Band minimum with Rashba spin–orbit coupling, in an oblique lattice with plane group p2

A spin-½ particle in the infinite plane has H = p² + 0.3 p₁σy − 0.3 p₂σx + V, where p₁ and p₂ are the components of −i∇ along ∇x and across it (on the side of ∇y), and

V = 0.4 C₁ + 0.2 C₂
C₁ = cos x
C₂ = cos(x − y)

The coordinates are the phases bᵢ·r of the cell's reciprocal basis, so ∇² = ∂x² + 0.5∂x∂y + 2∂y², with energies in units of ħ²b₁²/2m. Reciprocal vectors G = (h, j) have integer entries, and |G|² = h² + 0.5hj + 2j². Bound its least energy E₁ over all Bloch vectors. Γ is the point k = 0.

Bounds are rounded outwards (lower ones down, upper ones up), and squared distances are rounded up. Percentages come from the printed numbers.

Term by term, V ≥ v = −(0.4×1 + 0.2×1) = −0.6. First bound E₀, the least energy of p² + V, whose eigenfunction is positive and so fully symmetric.

function | t = p² | mean square
f₁ = 1 | 0 | 1
f₂ = cos x | 1 | 1/2
f₃ = cos y | 2 | 1/2
f₄ = cos(x − y) | 2.5 | 1/2
f₅ = cos 2x | 4 | 1/2
f₆ = cos(2x − y) | 5 | 1/2

C₁f₁ = f₂
C₂f₁ = f₄
Vf₁ = 0.4 f₂ + 0.2 f₄
C₁f₂ = (1/2) f₁ + (1/2) f₅
C₂f₂ = (1/2) f₃ + (1/2) f₆
Vf₂ = 0.2 f₁ + 0.1 f₃ + 0.2 f₅ + 0.1 f₆

Orthogonal to f₁ and f₂, p² + V ≥ t + v ≥ 2 − 0.6 = 1.4. So E = −0.086 is a lower bound if the Schur complement of p² + V − E on f₁ and f₂ is nonnegative. Each other function lowers that by at most the product of its couplings over t + v − E, which leaves [[a, b], [b, c]], with
a = 0.086 − 0.02/1.986 ≥ 0.0759
c = 0.543 − 0.005/1.486 − 0.02/3.486 − 0.005/4.486 ≥ 0.5327
b = 0.2
As a > 0 and ac ≥ b², E₀ ≥ −0.086. From above, f₁ + u f₂ has energy (0.4 u + 0.5 u²)/(1 + 0.5 u²), and u = −0.37 gives E₀ ≤ −0.074. More functions give −0.08324 ≤ E₀ ≤ −0.08323.

Without V the least energy is min [p² − 0.3 |p|] = −0.0225, so E₁ ≥ −0.6225. Multiplying the minimizing spinor plane wave by that eigenfunction gives E₁ ≤ E₀ − 0.0225 ≤ −0.1057. Completing squares, H = (p₁ + 0.15σy)² + (p₂ − 0.15σx)² − 0.045 + V. A gauge field, even a matrix one, can't bring the kinetic energy below that of the spinor's modulus, so this diamagnetic inequality gives E₁ ≥ E₀ − 0.045 ≥ −0.1283. Or give a share s of p² to the spin terms and the rest to V, and add the two parts' least energies. These rows include the best of s = 0.1, 0.2, …, 0.9:

s | spin part ≥ | lattice part ≥ | E₁ ≥
0.2 | −0.1125 | −0.1013 | −0.2138
0.4 | −0.0563 | −0.1284 | −0.1847
0.6 | −0.0375 | −0.1724 | −0.2099

V's symmetries, with the spin turned to match, and time reversal leave 1/2 of the zone, a polygon with corners (4/31, −16/31), (−4/31, 16/31), (19/31, −14/31), (12/31, 14/31) and (12/31, −17/31). Keep 78 spinor waves, and use H ≥ p² − 0.3 |p| − 0.6 on the rest, with |p| ≥ |G| − max |k|, in a Schur complement at energy 0.7, to get a lower matrix. Cut the domain into cells, and let μ be the lower matrix's least eigenvalue at k, which is at most the lowest band there. For any point c, μ − |k − c|² is concave in k, so its least value at the corners bounds the whole cell. With rounded entries, eight triangles give E₁ ≥ −0.1427:

corners | μ there | c | squared distance to c | least difference
(0, 0), (−4/31, 16/31), (12/31, 14/31) | −0.0896, 0.1914, 0.1939 | (0.11, 0.13) | 0.0531, 0.3092, 0.3283 | −0.1427
(4/31, −16/31), (0, 0), (8/31, −1/31) | 0.1914, −0.0896, −0.0985 | (0.15, −0.12) | 0.3185, 0.0423, 0.0319 | −0.1319
(4/31, −16/31), (19/31, −14/31), (8/31, −1/31) | 0.1914, 0.1939, −0.0985 | (0.23, −0.14) | 0.3122, 0.2812, 0.0256 | −0.1241
(4/31, −16/31), (19/31, −14/31), (12/31, −17/31) | 0.1914, 0.1939, 0.1939 | (0.37, −0.48) | 0.0651, 0.0641, 0.0091 | 0.1263
(8/31, −1/31), (0, 0), (6/31, 7/31) | −0.0985, −0.0896, −0.0578 | (0.15, 0.06) | 0.0238, 0.0342, 0.0605 | −0.1238
(8/31, −1/31), (6/31, 7/31), (12/31, 14/31) | −0.0985, −0.0578, 0.1939 | (0.29, 0.07) | 0.0236, 0.0504, 0.3193 | −0.1254
(8/31, −1/31), (1/2, 0), (12/31, 14/31) | −0.0985, −0.0295, 0.1939 | (0.29, 0.07) | 0.0236, 0.0466, 0.3193 | −0.1254
(8/31, −1/31), (19/31, −14/31), (1/2, 0) | −0.0985, 0.1939, −0.0295 | (0.31, −0.09) | 0.0079, 0.2986, 0.0609 | −0.1064

Ritz's value at about (−0.023, 0.107), found by the bisection below, gives E₁ ≤ −0.111341. The slack is the distance to the best upper bound, as a share of E₀ − E₁ ≈ 0.0281. Now bisect the worst cell repeatedly, each half keeping its parent's bound if that is better. Here the corner values and distances aren't rounded.

method | E₁ ≥ | slack | time
diamagnetic | −0.1283 | 60% | –
sharing, s = 0.4 | −0.1847 | 261% | –
three triangles | −0.3407 | 816% | 17 ms
eight triangles | −0.1403 | 103% | 66 ms
30 triangles | −0.1136 | 8.0% | 0.3 s
120 triangles | −0.111342 | 0.0036% | 0.9 s

So −0.111342 ≤ E₁ ≤ −0.111341. At Γ the band is at least −0.0896, so the minimum isn't there. The spin terms gain between 1.24 and 1.25 times what they do without V. At other couplings:

spin–orbit terms times | E₀ − E₁ | without V | a near-best k
0.5 | [0.0070, 0.0071] | 0.0056 | (−0.01, 0.05)
1 | [0.0281, 0.0282] | 0.0225 | (−0.02, 0.11)
1.5 | [0.0629, 0.0630] | 0.0506 | (−0.03, 0.16)